Inner projections for two particles on a sphere, with Lorentzian repulsion

Two spin-½ fermions on the surface of a sphere in ℝ³ have H = −½(∇₁² + ∇₂²) + V, with V = 2/(0.25 + r²) along the chord r, for unit radius. E is the lowest level of symmetry ³P°, whose states are functions of r times z₁ − z₂.

Bounds are rounded outwards (lower ones down, upper ones up). Gaps come from the printed numbers.

Write the state as f(r) times the free state with orbital momenta 0 and 1. On f, H = 1 + K + V, and means ⟨…⟩ have the weight r³ on [0, 2]. Here Krᵏ = ¼k(k + 4) rᵏ − k(k + 2) rᵏ⁻², so Kr² = −8 + 3r² and Kr³ = −15r + (21/4)r³. Its levels are 0, 3, 8, … ⟨Krᵏ⟩ = 0 and ⟨r⟩ = 8/5 give ⟨r²⟩ = 8/3, ⟨r³⟩ = 32/7, ⟨r⁴⟩ = 8, ⟨r⁵⟩ = 128/9, ⟨r⁶⟩ = 128/5, ⟨r⁷⟩ = 512/11 and ⟨r⁸⟩ = 256/3.

Schwarz's inequality gives V ≥ |g⟩⟨g|/⟨g²/V⟩ for any g. Choosing g = (K − ε)f makes this weaker repulsion solvable: it lifts as many of K's levels above ε as the quadratic form G = ⟨fg⟩ + ⟨g²/V⟩ has negative directions. Try f = 1, with Kf = 0 and 1/V = (0.25 + r²)/2:
⟨(0.25 + r²)f²⟩ = ⟨1/4 + r²⟩ = 1/4 + 8/3 = 35/12.
So G = (35/24)ε² − ε, negative from 0 to 0.686. Hence E − 1 ≥ 0.685.

At ε = 0.767, one level must be lifted:
f = 1 + 0.45r² − 0.11r³
g = −4.367 + 1.65r + 1.00485r² − 0.49313r³
⟨fg⟩ ≈ ⟨−4.367 + 1.65r − 0.9603r² + 0.72974r³ + 0.2706825r⁴ − 0.332442r⁵ + 0.0542443r⁶⟩ ≈ −2.12580
⟨g²/V⟩ ≈ ⟨2.3838361 − 1.8013875r + 8.778612r² − 6.2526747r³ − 3.1041306r⁴ + 3.6876208r⁵ − 0.27840559r⁶ − 0.49552168r⁷ + 0.1215886r⁸⟩ ≈ 2.12481.
G ≈ −0.00099 < 0, so E − 1 ≥ 0.767. Bazley's projection on 1, 2, 4, 8 and 16 of K's eigenfunctions gives 0.685, 0.756, 0.76817, 0.7689978 and 0.769007245.

Building f from the first n of 1, r², r³, …, with Rayleigh–Ritz in the same, encloses E − 1. Gaps are relative to V's shift of this level, about 0.769.
n | lower | upper | gap | time
2 | 0.756 | 0.773 | 2.2% | 10 ms
3 | 0.7674 | 0.7693 | 0.25% | 50 ms
4 | 0.76887 | 0.76902 | 0.020% | 10 ms
6 | 0.7690062 | 0.7690073 | 0.00014% | 20 ms
8 | 0.76900702 | 0.76900726 | 3.1×10⁻⁵% | 30 ms
12 | 0.76900724770 | 0.76900724806 | 4.7×10⁻⁸% | 80 ms
So 1.76900724770 ≤ E ≤ 1.76900724806.